Three proposed lower bounds for one electron and charges 3/4 and 3/4 at R = 2.4

In atomic units and in the continuum, h = −∇²/2 − 3/(4r₁) − 3/(4r₂), with the centres fixed 2.4 apart. E is its lowest level.
Test these claims.
(a) Give the centres 3/5 and 2/5 of the kinetic energy: E ≥ −(9/32)/(3/5) − (9/32)/(2/5).
(b) Each centre binds the electron by at most its own 1s energy, so E ≥ −9/32 − 9/32.
(c) exp(−3r₁/4 − 3r₂/4) has the local energy −9/16 − (9/16)·cos θ, with θ the angle at the electron. Where r₁ = r₂ = 2.4, θ = 60°, and the electron is mostly closer, so E ≥ −9/16 − 9/32.

Final and intermediate bounds are rounded outwards (lower ones down, upper ones up) unless marked otherwise, with their coefficients and those of P rounded in the safe direction. Gaps come from the printed bounds.

1. A bound that holds. Put ξ = (r₁ + r₂)/2.4, η = (r₂ − r₁)/2.4, x = η² and ψ = (ξ + c)^σ·e^(−pξ)P(x), with σ = 3.6/(2p) − 1. Then hψ/ψ + 2p²/2.4² = (GP/P − f)/(2r₁r₂), where y = 1/(ξ + c),
f = σ[2pc + σ + 1 − 2(p(c² − 1) + cσ)y + (σ − 1)(c² − 1)y²] and GP = (1 − x)(p²P − 2P′ − 4xP″) + 4xP′.
By Barta's inequality, P > 0 and GP ≥ P·max f prove that h is at least −2p²/R², with R the distance between the centres. P comes from the power series, and a polynomial is nonnegative on [0, 1] if its coefficients' running sums are.
At p = 1.37, σ = 3.6/2.74 − 1 ≈ 0.31387, and c = 0.9 gives f ≤ 1.187 − 0.013y + 0.041y² ≤ 1.192 for 0 < y ≤ 1/1.9.
P = 1 + 0.3424x + 0.0343x² has GP − 1.192P = 0.0001 + 0.00040976x + 0.06684151x² − 0.06437767x³, with running sums 0.0001, 0.00050976, 0.06735127, 0.0029736.
So E ≥ −2·1.37²/2.4² ≥ −0.6518.

2. A trial state. Take e^(−1.25ξ)Y with Y = 1 + 0.4η². The volume element is (ξ² − η²)dξ dη. So for charges Z₁ and Z₂ and a decay rate w in ξ, ⟨h⟩ = 2⟨w²(ξ² − 1) + (1 − η²)Y′²/Y² − R(Z₁ + Z₂)ξ − R(Z₁ − Z₂)η⟩/(R²⟨ξ² − η²⟩), with separate averages over ξ and η. The weight e^(−2.5ξ) on ξ > 1 gives ⟨ξ⟩ = 1.4 and ⟨ξ²⟩ = 2.12. Also
Y² = 1 + 0.8η² + 0.16η⁴ and (1 − η²)Y′² = 0.64η² − 0.64η⁴.
The weight Y² has mean 487/375 on |η| < 1, and gives ⟨η²⟩ = 1355/3409 and ⟨(1 − η²)Y′²/Y²⟩ = 32/487. So
⟨h⟩ ≈ 2(1.25²·1.12 + 0.065708 − 3.6·1.4)/(2.4²(2.12 − 0.39748)), and ⟨h⟩ ≤ −0.6499.

3. The claims.
(a) comes to −1.1719 (rounded down), and is sound. The best share for the first is 1/2, which gives −9/8.
(b) comes to −0.5625, and is false: the trial state lies at least 0.0874 below it. Each 1s energy uses the whole kinetic energy, and h has it only once.
(c) comes to −0.8437 (rounded up). That's true, as E ≥ −0.6518, but the argument fails. Barta's bound needs the least local energy anywhere, however unlikely the place. On the axis beyond either centre θ = 0, which gives −9/8.

Result: −0.6518 ≤ E ≤ −0.6499. Relative to the trial state's total binding, 0.6499, the gaps are 0.29% (local energy) and 80.3% (claim (a)).